The low levels of LiH₁₀¹²⁺ as a capped pentagonal prism

Nuclei 1–5 (charge 1) are at height z = 0.6, 1.02 from the z axis, at azimuths 0°, 72°, …, 288°; nuclei 6–10 (charge 1) are at height z = −0.6, 1.02 from the z axis, at azimuths 0°, 72°, …, 288°; nucleus 11 (charge 3) is at (0,0,1.32). They are held fixed. An electron in ℝ³, at distances r₁, …, r₁₁ from them, has H = −½Δ − 1/r₁ − … − 1/r₁₀ − 3/r₁₁ in atomic units. Which levels lie below −5.78, and in what order?

Bounds are rounded outwards (lower ones down, upper ones up). Gaps come from the printed bounds, as does the estimate's percentage error, which is rounded down.

The point group C₅v makes the sites within {1–5} and {6–10} equivalent. Its 4 symmetry sectors are named here by a function that belongs to each, about the centroid, (s) being the invariant one and φ the azimuth; (x,y) and (xy) are 2-fold. The second level of (s) is called 2(s). One s orbital on each of the 11 sites spans 3×(s), 2×(x,y) and 2×(xy), and the 33 p orbitals span 5×(s), 7×(x,y), 6×(xy) and 2×(sin 5φ).

Charge 3 alone has shells at −9/2, −9/8 and −1/2, and the others add −6.30 at its site. First-order perturbation theory within each shell is uncertified, and its states needn't resemble the true ones. Matched to each sector's levels by rank, it puts 1(s) near −10.79, 2(s) near −7.710, 1(x,y) near −6.293, 3(s) near −4.953, 4(s) near −4.113, 2(x,y) near −3.871 and 1(xy) near −3.557.

By Birman–Schwinger, the levels below −(3.4)²/2 are as many as the eigenvalues above 3.4 of Σ ZᵢPᵢₙ/n, where Zᵢ is site i's charge and Pᵢₙ projects on its shell n of Sturmians (hydrogen orbitals with exponent 3.4) in the inner product of −½Δ + 5.78. Past shell N, replacing 1/n by 0 can only lower that count, and by 1/(N+1) only raise it. The larger count is finite once 13/(N+1) < 3.4, from N = 3 on. Interval arithmetic gives these numbers of levels in each sector, and of states in all:
N | (s) | (x,y) | (xy) | others | states | time
2 | ≥1 | ≥0 | ≥0 | ≥0 | ≥1 | 7 ms
3 | 1–13 | 0–11 | 0–9 | 0–1 | 1–54 | 20 ms
4 | 2–6 | 1–3 | 0–2 | 0 | 4–16 | 30 ms
6 | 4 | 2 | 1 | 0 | 10 | 0.1 s
So exactly 10 states, not counting spin, lie below −5.78.

Moving the exponent from 3.4 until a count changes encloses each level E.
level | N=4 (0.1 s) | N=6 (0.3 s) | N=10 (2.6 s) | functions | last gap/(−E)
1(s) | [−13.1, −9.0] | [−11.6, −10.3] | [−11.13, −10.86] | 510 | 2%
2(s) | [−9.33, −7.13] | [−8.96, −8.42] | [−8.817, −8.716] | 510 | 1%
3(s) | [−7.75, −4.67] | [−7.23, −6.53] | [−7.06, −6.94] | 510 | 2%
4(s) | [−6.78, −4.37] | [−6.23, −5.94] | [−6.169, −6.143] | 510 | 0.4%
1(x,y) | [−8.27, −6.40] | [−8.00, −7.83] | [−7.972, −7.956] | 847 | 0.2%
2(x,y) | [−7.03, −4.13] | [−6.52, −6.15] | [−6.457, −6.431] | 847 | 0.4%
1(xy) | [−6.78, −3.99] | [−6.27, −5.93] | [−6.214, −6.192] | 843 | 0.4%
Of 14 pairs of levels in different sectors, these columns order 5, 11 and 14. N = 10 proves 1(s) < 2(s) < 1(x,y) < 3(s) < 2(x,y) < 1(xy) < 4(s).

The first excitation, to 2(s), costs between 2.04 and 2.42. The first-order estimate wrongly puts 4(s) below 2(x,y) and 4(s) below 1(xy). The estimate −3.557 for 1(xy) is at least 42% too high.

With all lengths times 0.5, N = 10 gives 1(s) in [−17.982, −17.936], 2(s) in [−13.595, −13.540], 1(x,y) in [−12.4078, −12.3982], 3(s) in [−9.026, −8.998], 2(x,y) in [−8.558, −8.544], 1(xy) in [−8.1393, −8.1305] and 4(s) in [−8.754, −8.710]. So on the way 2(x,y) crosses 4(s) and 1(xy) crosses 4(s).